(A + E)⊗e pseudo-Jahn–Teller model: fourth level of a sector

A level |s⟩ (σz = −1) and two degenerate levels |i⟩ (σz = +1) are mixed by two degenerate vibrations aᵢ. Their number of quanta, N = Σaᵢ†aᵢ, has no cut-off, and in units of one quantum
H = N + 0.1σz + 0.8Σᵢ(|s⟩⟨i| + |i⟩⟨s|)(aᵢ + aᵢ†).
Enclose the fourth-lowest eigenvalue E among the states that H connects to |s⟩ with no quanta.

Bounds are rounded outwards (lower ones down, upper ones up). Gaps come from the printed numbers.

Rotations and reflections leave one state for each N: (Σaᵢ†²)ʲ on the starting state for N = 2j, and Σaᵢ†|i⟩⟨s| on that for N = 2j+1. Raising an |s⟩ state gives Σaᵢaᵢ† = N + 2 as the squared norm, and lowering it gives N. In this chain d(n) = ⟨n|H|n⟩ and β(n) = ⟨n−1|H|n⟩², counting sites from 0.
d(2j) = 2j − 0.1, β(2j) = 0.64(2j).
d(2j+1) = (2j+1) + 0.1 = 2j + 1.1, β(2j+1) = 0.64(2j+2).
Thus d = −0.1, 1.1, 1.9, 3.1, 3.9, 5.1, 5.9, 7.1, … and β = 0, 1.28, 1.28, 2.56, 2.56, 3.84, 3.84, 5.12, ….

For any weight q > 0, a link can lower the energy by at most qψ(n)² + (β/q)ψ(n−1)², by a completed square. So H ≥ diag R, with R(n) = d(n) − q(n) − β(n+1)/q(n+1) and q(0) = 0. For the tail, q(2j) = 0.32(2j) and q(2j+1) = 0.32(2j+2) give
R(2j) = 2j − 0.1 − 0.32(2j) − 2 = 1.36j − 2.1,
R(2j+1) = 2j + 1.1 − 0.32(2j+2) − 2 = 1.36j − 1.54.
Beyond site 11, R(n) ≥ R(12) = 6.06 ≥ x = 2.332, so there the pivots of H − x, eliminated inwards by p(n) = d(n) − x − β(n+1)/p(n+1), are at least q(n). From q(12) = 3.84, rounding down:
p(11): 8.768 − 7.68/3.84 → 6.768
p(10): 7.568 − 7.68/6.768 → 6.433
p(9): 6.768 − 6.4/6.433 → 5.773
p(8): 5.568 − 6.4/5.773 → 4.459
p(7): 4.768 − 5.12/4.459 → 3.619
p(6): 3.568 − 5.12/3.619 → 2.153
p(5): 2.768 − 3.84/2.153 → 0.984
p(4): 1.568 − 3.84/0.984 → −2.335
p(3): 0.768 + 2.56/2.335 → 1.864
p(2): −0.432 − 2.56/1.864 → −1.806
p(1): −1.232 + 1.28/1.806 → −0.524
p(0): −2.432 + 1.28/0.524 → 0.01
With three negative pivots, Sylvester's law of inertia allows at most three levels below x, so E ≥ 2.332.

Cutting the chain after site 11 can only raise each level (Ritz). At x = 2.334, rounding up:
p(11): 8.766 → 8.766
p(10): 7.566 − 7.68/8.766 → 6.69
p(9): 6.766 − 6.4/6.69 → 5.81
p(8): 5.566 − 6.4/5.81 → 4.465
p(7): 4.766 − 5.12/4.465 → 3.62
p(6): 3.566 − 5.12/3.62 → 2.152
p(5): 2.766 − 3.84/2.152 → 0.982
p(4): 1.566 − 3.84/0.982 → −2.344
p(3): 0.766 + 2.56/2.344 → 1.859
p(2): −0.434 − 2.56/1.859 → −1.811
p(1): −1.234 + 1.28/1.811 → −0.527
p(0): −2.434 + 1.28/0.527 → −0.005
Four are negative, so E < 2.334.

Likewise, with more digits and enough sites to converge, for levels 1 to 5:
level | uncoupled | lower | upper
1 | −0.1 | −0.9709 | −0.9708
2 | 1.1 | 0.2574 | 0.2575
3 | 1.9 | 1.4507 | 1.4508
4 | 3.1 | 2.3332 | 2.3333
5 | 3.9 | 3.3290 | 3.3291
Levels 3 and 4 stay at least 0.882 apart.

Levels 3 to 5 have the mean spacing D ≈ 0.939. Each row is a separate certificate, whose pivots keep more digits than the worked ones.
last site kept | lower (pivots) | upper (chain cut there) | gap/D | time
3 | 0.62 (tail) | 4.37 | 4.0 | 3 ms
4 | 1.18 (tail) | 3.26 | 2.2 | 2 ms
6 | 2.23 | 2.48 | 0.27 | 3 ms
9 | 2.3297 | 2.3354 | 0.0061 | 4 ms
11 | 2.33322 | 2.33333 | 1.2e-4 | 3 ms
14 | 2.333290784 | 2.333290857 | 7.8e-8 | 3 ms
(tail): set by the least R further out.

The uncertified eigenvector's largest weights are 31% on site 1, 17% on site 5 and 14% on site 6, with ⟨N⟩ ≈ 3.15 and ⟨σz⟩ ≈ 0.239.